Order of two Bloch levels at Γ in a tetragonal lattice with space group P4bm

A particle in the infinite continuum has H = −∇² + V, with

V = −0.3 C₁ − 0.4 C₂ − 0.5 C₃ + 0.1 C₄
C₁ = cos z
C₂ = sin z
C₃ = cos x cos y cos z
C₄ = sin 2x sin y − sin x sin 2y

The coordinates are the phases bᵢ·r of the cell's reciprocal basis, so ∇² = ∂x² + ∂y² + 0.75∂z², with energies in units of ħ²b₁²/2m. Reciprocal vectors G = (h, j, l) have integer entries, and |G|² = h² + j² + 0.75l².

At Bloch vector k = (0, 0, 0), sector A is even under (x, y, z) → (−y + π, −x + π, z), and odd under (−x + π, y + π, z). Sector B is odd under (−x + π, y + π, z) and (−y + π, −x + π, z). Bound their lowest levels, E_A and E_B, and Δ = E_B − E_A.

Bounds are rounded outwards (lower ones down, upper ones up). Percentages and bounds on Δ come from the printed numbers.

Term by term V ≥ −(0.3×1 + 0.4×1 + 0.5×1 + 0.1×2) = −1.4, and subdividing the cell proves V ≥ v = −0.895.

Sector A has symmetrized waves of kinetic energy 1, 1.75, 1.75, …, of which 13 are needed.

function | kinetic energy t | mean square
f₁ = cos x − cos y | 1 | 1
f₂ = cos x cos z − cos y cos z | 1.75 | 1/2
f₃ = cos x sin z − cos y sin z | 1.75 | 1/2
f₄ = sin x sin y | 2 | 1/4
f₅ = sin x sin y sin z | 2.75 | 1/8
f₆ = cos x cos 2z − cos y cos 2z | 4 | 1/2
f₇ = cos x sin 2z − cos y sin 2z | 4 | 1/2
f₈ = cos 2x cos y cos z − cos x cos 2y cos z | 5.75 | 1/4
f₉ = sin 2x sin 2y | 8 | 1/4
f₁₀ = cos 2x cos y sin 2z − cos x cos 2y sin 2z | 8 | 1/4
f₁₁ = sin 2x sin 2y sin z | 8.75 | 1/8
f₁₂ = sin 3x sin y + sin x sin 3y | 10 | 1/2
f₁₃ = sin 3x sin y sin z + sin x sin 3y sin z | 10.75 | 1/4

C₁f₁ = f₂
C₂f₁ = f₃
C₃f₁ = −(1/2) f₂ + (1/2) f₈
C₄f₁ = f₄ − f₉ + (1/2) f₁₂
Vf₁ = −0.05 f₂ − 0.4 f₃ + 0.1 f₄ − 0.25 f₈ − 0.1 f₉ + 0.05 f₁₂
C₁f₃ = (1/2) f₇
C₂f₃ = (1/2) f₁ − (1/2) f₆
C₃f₃ = −(1/4) f₇ + (1/4) f₁₀
C₄f₃ = f₅ − f₁₁ + (1/2) f₁₃
Vf₃ = −0.2 f₁ + 0.1 f₅ + 0.2 f₆ − 0.025 f₇ − 0.125 f₁₀ − 0.1 f₁₁ + 0.05 f₁₃

So f₁ has energy θ = 1, and squared couplings (after normalization) w₂ = 0.05²/2 = 0.00125, w₃ = 0.4²/2 = 0.08, w₄ = 0.1²/4 = 0.0025, w₈ = 0.25²/4 = 0.015625, w₉ = 0.1²/4 = 0.0025 and w₁₂ = 0.05²/2 = 0.00125. Orthogonal to f₁ and f₃, H ≥ t + v ≥ 1.75 − 0.895 = 0.855. So E = 0.834 is a lower bound if the Schur complement of H − E on f₁ and f₃ is nonnegative. Each other function lowers that by at most the product of its couplings over t + v − E, which leaves [[a, b], [b, c]], with
a = 0.166 − 0.00125/0.021 − 0.0025/0.271 − 0.015625/4.021 − 0.0025/6.271 − 0.00125/8.271 ≥ 0.0928
c = 0.458 − 0.00125/1.021 − 0.0203125/2.271 − (1/256)/6.271 − 0.00125/7.021 − 0.000625/9.021 ≥ 0.4469
b = −0.2
As a > 0 and ac ≥ b², E_A ≥ 0.834. From above, f₁ + u f₃ has energy (1 − 0.4 u + 0.875 u²)/(1 + 0.5 u²), and u = 0.47 gives E_A ≤ 0.906.

Sector B starts at t = 1, 1.75, 1.75, …, of which ten are needed.

function | t | mean square
g₁ = cos x + cos y | 1 | 1
g₂ = cos x cos z + cos y cos z | 1.75 | 1/2
g₃ = cos x sin z + cos y sin z | 1.75 | 1/2
g₄ = cos x cos 2z + cos y cos 2z | 4 | 1/2
g₅ = cos x sin 2z + cos y sin 2z | 4 | 1/2
g₆ = cos 2x cos y + cos x cos 2y | 5 | 1/2
g₇ = cos 2x cos y cos z + cos x cos 2y cos z | 5.75 | 1/4
g₈ = cos 2x cos y cos 2z + cos x cos 2y cos 2z | 8 | 1/4
g₉ = sin 3x sin y − sin x sin 3y | 10 | 1/2
g₁₀ = sin 3x sin y cos z − sin x sin 3y cos z | 10.75 | 1/4

C₁g₁ = g₂
C₂g₁ = g₃
C₃g₁ = (1/2) g₂ + (1/2) g₇
C₄g₁ = (1/2) g₉
Vg₁ = −0.55 g₂ − 0.4 g₃ − 0.25 g₇ + 0.05 g₉
C₁g₂ = (1/2) g₁ + (1/2) g₄
C₂g₂ = (1/2) g₅
C₃g₂ = (1/4) g₁ + (1/4) g₄ + (1/4) g₆ + (1/4) g₈
C₄g₂ = (1/2) g₁₀
Vg₂ = −0.275 g₁ − 0.275 g₄ − 0.2 g₅ − 0.125 g₆ − 0.125 g₈ + 0.05 g₁₀

Here θ = 1, and w₂ = 0.55²/2 = 0.15125, w₃ = 0.4²/2 = 0.08, w₇ = 0.25²/4 = 0.015625 and w₉ = 0.05²/2 = 0.00125. Keeping g₁ and g₂, with E = 0.575 below 1.75 − 0.895:
a = 0.425 − 0.08/0.28 − 0.015625/4.28 − 0.00125/8.53 ≥ 0.1354
c = 0.5875 − 0.0578125/2.53 − 0.0078125/3.53 − (1/256)/6.53 − 0.000625/9.28 ≥ 0.5617
b = −0.275
As a > 0 and ac ≥ b², E_B ≥ 0.575. From above, g₁ + u g₂ has energy (1 − 0.55 u + 0.875 u²)/(1 + 0.5 u²), and u = 0.6 gives E_B ≤ 0.835.

So far −0.331 ≤ Δ ≤ 0.001, which leaves the order open. Now let P project on a sector's n functions of least kinetic energy, listed above or not. Ritz's upper bound ignores the rest. Schur's lower bound keeps the couplings to them, but lowers V to −0.895 among them. Aronszajn's lowers W = V + 0.895 ≥ 0 to WP(PWP)⁻¹PW, and also bounds the second level, which Temple's inequality needs.

sector | n | Ritz (upper) | Schur | Aronszajn | Temple | (upper − best lower)/splitting | time
A | 1 | 1.00 | 0.62 | 0.68 | no bound | 225% | 6 ms
A | 3 | 0.904 | 0.887 | 0.887 | 0.785 | 12% | 5 ms
A | 8 | 0.9001 | 0.8959 | 0.8959 | 0.8778 | 3.0% | 12 ms
A | 18 | 0.89675 | 0.89655 | 0.89655 | 0.89481 | 0.14% | 12 ms
A | 41 | 0.89656783 | 0.89656745 | 0.89656745 | 0.89656075 | 0.00027% | 18 ms
B | 1 | 1.00 | 0.43 | 0.57 | no bound | 303% | 5 ms
B | 3 | 0.766 | 0.751 | 0.752 | 0.721 | 9.9% | 4 ms
B | 8 | 0.75495 | 0.75442 | 0.75443 | 0.75109 | 0.37% | 5 ms
B | 18 | 0.7544802 | 0.7544749 | 0.7544750 | 0.7544208 | 0.0037% | 6 ms
B | 40 | 0.75447535 | 0.75447528 | 0.75447528 | 0.75447403 | 4.9×10⁻⁵% | 9 ms

Hence −0.14209255 ≤ Δ ≤ −0.14209210, and B is lower. Among all the levels at this k (uncertified), E_A is band 7 and E_B is band 3.

First-order perturbation theory gives Δ = 0, missing the splitting. Second order gives 1 − 0.08125/0.75 − 0.0025/1 − 0.015625/4.75 − 0.0025/7 − 0.00125/9 ≈ 0.8854 for A, which is provably too low, by about 7.9% of |Δ|. For B it gives 1 − 0.23125/0.75 − 0.015625/4.75 − 0.00125/9 ≈ 0.6882, which is provably too low, by about 47% of |Δ|.

Against E_A ≈ 0.896567, at n = 8 the Ritz value, 0.900049, is 0.003482 too high and the Schur bound, 0.895917, is 0.000650 too low. The omitted part of the state has mean kinetic energy 6.1 and mean potential −0.11 (uncertified), where the bound assumes −0.895. Giving every omitted function the least of their kinetic energies, 5, makes the Schur bound 0.894379, which multiplies its error by 3.4. Using the floor −1.4 instead makes the Schur bound 0.895355, which multiplies its error by 1.9.